Error bounds on the spatial extent of FCO

FCO lies in the yz plane, with z pointing from C to O and F on the +y side. It has F–C = 1.32 Å, C–O = 1.17 Å and ∠FCO = 128°. Ĥ is the Coulomb Hamiltonian of 15 electrons (8 more are frozen) in 10 orbitals: 5a′² 6a′² 7a′² 1a″² 8a′² 9a′² 2a″² 10a′¹ of Hartree–Fock (ROHF) in cc-pVDZ, and the lowest 2 of the 3 virtual combinations closest to the STO-3G space. Its rounded integrals define a finite-basis problem, not the continuum one. Energies are in mEh, with totals counted from E(ROHF) = −212.121 Eh. The spin-averaged Fock levels are 5a′ −1472 (65% on O), 6a′ −888 (67% on F), 7a′ −761 (72% on F), 1a″ −753 (79% on F), 8a′ −733 (70% on O), 9a′ −588 (71% on O), 2a″ −578 (66% on O), 10a′ −200 (74% on C), 3a″ 223 (66% on C) and 11a′ 529 (63% on C). Percentages are uncertified weights of orbitals on atoms and, below, of vectors in excitations i → a of the ROHF determinant (only the largest are listed).

ψ is the lowest of 1666 ²A′ states (in Cs), and A is the spatial extent, Σr² over the 15 active electrons, about the centre of nuclear charge (in a₀²). Operators are projected on these states. Enclose ⟨A⟩ in ψ from the means E, a and standard deviations σ, Δ of Ĥ, A in trial states φ: configuration interaction truncated by excitation rank. A sharp floor under the second level may be used. Bounds are rounded outwards. Widths are taken from the printed bounds; other table entries, intermediate steps and diagnostics use unrounded values.

As an exception, ratios quoted in the text come from the printed numbers. Bounds on sin θ are rounded up, and the worst-case cos θ down.

The one-electron matrix of A has the rounded eigenvalues 2.05, 3.07, 3.35, 5.07, 5.77, 5.78, 6.38, 6.46, 6.59, 9.2. Filling the unrounded ones from either end with 8 up spins and 7 down spins gives A₋ = 69.3 ≤ A ≤ A₊ = 93.9. Shell by shell, ROHF gives 2×4.361 (5a′) + 2×5.951 (6a′) + 2×5.893 (7a′) + 2×5.471 (1a″) + 2×6.915 (8a′) + 2×6.311 (9a′) + 2×5.896 (2a″) + 5.531 (10a′) ≈ 87.13. The determinant's Δ² = 2×1.69² (6a′ → 11a′) + 2×1.09² (2a″ → 3a″) + 2×0.804² (1a″ → 3a″) + 2×0.596² (9a′ → 11a′) + 2×0.420² (7a′ → 11a′) + 0.480² (9a′ → 10a′) + … ≈ 3.32², and its σ² = 333² is 16% 2a″² → 3a″², 14% 9a′ 2a″ → 3a″ 11a′ and 9.3% 6a′² → 11a′². The second ²A′ level (82% 9a′ → 10a′), rounded down, is β = 163. A verified Cholesky factorization of Ĥ − β plus a rank-one term proves that only ψ lies below it (this step needs the whole matrix, and is not timed below).

Write ψ = φ cos θ + χ sin θ, with χ ⊥ φ. Any admixture of levels above β adds to the spread of φ's energy, so (Temple, Eckart) tan θ ≤ σ/(β − E), which for CISD is 117.1/(163 + 69.3): at worst, sin θ = 0.451 and cos θ = 0.8925. If B ⪰ 0 has mean b in φ, Cauchy–Schwarz gives ⟨B⟩ ≥ ⟨ψ|B|φ⟩²/b ≥ (b cos θ − Δ sin θ)²/b for a positive bracket (Weinhold). Here a = 86.72 and Δ = 3.020. For B = A − 69.3 the bracket is 17.42×0.8925 − 3.020×0.451 = 14.19, so ⟨A⟩ ≥ 69.3 + 14.19²/17.42 ≈ 80.8. For B = 93.9 − A the bracket is 7.18×0.8925 − 3.020×0.451 = 5.05, so ⟨A⟩ ≤ 93.9 − 5.05²/7.18 ≈ 90.4.

The same steps for each trial state, with the milliseconds taken to find it, give:
φ | dimension | ms | E | σ | a | Δ | sin θ ≤ | lower | upper
ROHF | 1 | <0.1 | 0.0 | 333 | 87.13 | 3.32 | 0.899 | 70.6 | A₊
CIS | 21 | 0.3 | −2.6 | 330 | 87.10 | 3.33 | 0.894 | 70.7 | A₊
CISD | 192 | 3 | −69.3 | 117 | 86.72 | 3.02 | 0.451 | 80.8 | 90.4
CISDT | 744 | 49 | −73.7 | 52.7 | 86.75 | 2.98 | 0.218 | 84.6 | 88.3
CISDTQ | 1416 | 290 | −74.6 | 12.8 | 86.74 | 2.97 | 0.0538 | 86.37 | 87.08

The ROHF value, 87.127, is first excluded by CISDTQ, and that proves that correlation in this space lowers ⟨A⟩ by 0.04 to 0.76 a₀². The width at CISDTQ is 183% of 0.388, the distance from ROHF's 87.127 to the uncertified true 86.739.

Diagonalization (uncertified) gives E₀ = −74.60 and ⟨A⟩ = 86.739, and locates the slack. For some of the trial states, the table compares the bound on sin θ that an exact E₀ would allow with the true value, and then shows what the error χ is made of and how much it changes ⟨A⟩:
φ | E − E₀ | Eckart's √((E − E₀)/(β − E₀)) | true sin θ | χ | unsigned cosine of χ and (A − a)φ | linear term, sin 2θ ⟨χ, Aφ⟩ | ⟨A⟩ − a
CISD | 5.3 | 0.15 | 0.053 | 74% triples | 0.10 | 0.033 | 0.024
CISDT | 0.92 | 0.063 | 0.018 | 91% quadruples | 0.10 | −0.011 | −0.012
CISDTQ | 0.039 | 0.013 | 0.0032 | 95% 5-fold excitations | 0.013 | 0.00024 | 0.00017

At CISDT, the bound on sin θ is 12 times the truth: it allows for an error only 238 above E₀, while the root-mean-square excitation is 2900. For CISDT, (A − a)φ is 91% singles and χ mainly quadruples, and taking the two as parallel overstates the linear term 10-fold.

With CISDTQ's sin θ ≤ 0.0538, other observables are bounded too:
observable | range | ROHF | a | Δ | lower | upper
occupation of 3a″, the number of electrons in that orbital | [0, 2] | 0 | 0.069 | 0.321 | 0.038 | 0.109
C–O midpoint density, the density of all electrons halfway between those nuclei (in a₀⁻³) | [0.007, 0.557] | 0.539 | 0.538 | 0.0699 | 0.528 | 0.545

Varying C–O, with new orbitals, CISDTQ gives:
C–O | β − E | σ | sin θ ≤ | range | a | Δ | lower | upper
1.00 Å | 301 | 7.76 | 0.0258 | [64.2, 86.4] | 79.35 | 2.60 | 79.20 | 79.50
1.17 Å | 238 | 12.8 | 0.0538 | [69.3, 93.9] | 86.74 | 2.97 | 86.37 | 87.08
1.40 Å | 152 | 23.0 | 0.150 | [75.8, 105.9] | 98.1 | 3.80 | 96.5 | 99.4
1.90 Å | 35 | 11.5 | 0.312 | [94.7, 140] | 126.1 | 5.27 | 120.0 | 130.4

So ⟨A⟩ rises at each step from 1.00 Å to 1.90 Å.